18 spin-polarized electrons in a two-dimensional parabolic dot

N = 18 spin-polarized electrons have H = Σ½(pᵢ² + rᵢ²) + ΣV(rᵢⱼ) on ℝ², in oscillator units, with V = 2/r for each of 153 pair distances r. The ratio of the oscillator length to the effective Bohr radius is thus 2. E is the ground-state energy.

Bounds are rounded outwards (lower ones down, upper ones up), and the constants in the tangent and Onsager bounds in the safe direction. Gaps come from the printed numbers.

Filling shells gives 1 × 1 + 2 × 2 + 3 × 3 + 4 × 4 + 5 × 5 + 3 × 6 = 73 for V = 0, of which 72 is internal. Keeping fractions x of the internal kinetic energy and y of the trap leaves 72√(xy).

Tangent: convexity in r² gives 1/r ≥ 3/(2 × 3.8) − r²/(2 × 3.8³). Over 153 pairs that uses 18 × 2/3.8³ ≤ 0.65608 of the trap, so E ≥ 1 + 72√0.34392 + 459/3.8, at least 164.01.

Pairs: give them 0.1 of the kinetic energy and 0.7 of the trap, as 0.2p²/18 + 0.7r²/36 + 2/r each. Its levels are certified to be at least 0.8329 in odd states. So E ≥ 1 + 72√(0.9 × 0.3) + 153 × 0.8329 ≥ 165.84. Giving them everything, as Hall and Post do, yields 156.26.

Onsager: centre a countercharge 18 on the centre of mass, ρ = 0, with surface density ∝ √(5² − ρ²). In the plane its potential is at least 13.5π(1 − ρ²/50)/5, and its self-energy is 97.2π/5. Spreading each electron on a sphere of radius 5/√54 costs at most √54/5. As field energy is positive, ΣV + 0.67859 × ½Σρᵢ² ≥ 2 × (91.608 − 26.455) up to rounding, so E ≥ 1 + 72√0.32141 + 130.306, at least 172.12.

From above, average the C(6, 3) determinants of least quanta at internal frequency Ω. By relative quanta q, with 1/r in units of √(πΩ/2):
q | pairs | ⟨1/r⟩ | product
1 | 3357/64 | 1/2 | 26.227
3 | 807/16 | 3/8 | 18.914
5 | 1047/32 | 5/16 | 10.225
7 | 231/16 | 35/128 | 3.948
9 | 189/64 | 63/256 | 0.727
The sum is 60.041, so the energy is 1 + 36(Ω + 1/Ω) + 150.500√Ω, and Ω = 0.5 gives E ≤ 197.42.

Relative to the shift 197.42 − 73, the gaps are 27% for the tangent, 25% for pairs and 20% for Onsager, so 172.12 ≤ E ≤ 197.42.

For other N:
N | free | tangent point | tangent bound | radius | Onsager | Ω | upper
9 | 26 | 3.1 | 51.56 | 4.2 | 49.60 | 0.57 | 59.78
17 | 67 | 3.75 | 149.13 | 4.9 | 155.48 | 0.51 | 178.99
19 | 79 | 3.85 | 179.33 | 5.05 | 189.37 | 0.5 | 216.44
36 | 204 | 4.65 | 515.61 | 6.05 | 581.18 | 0.44 | 641.22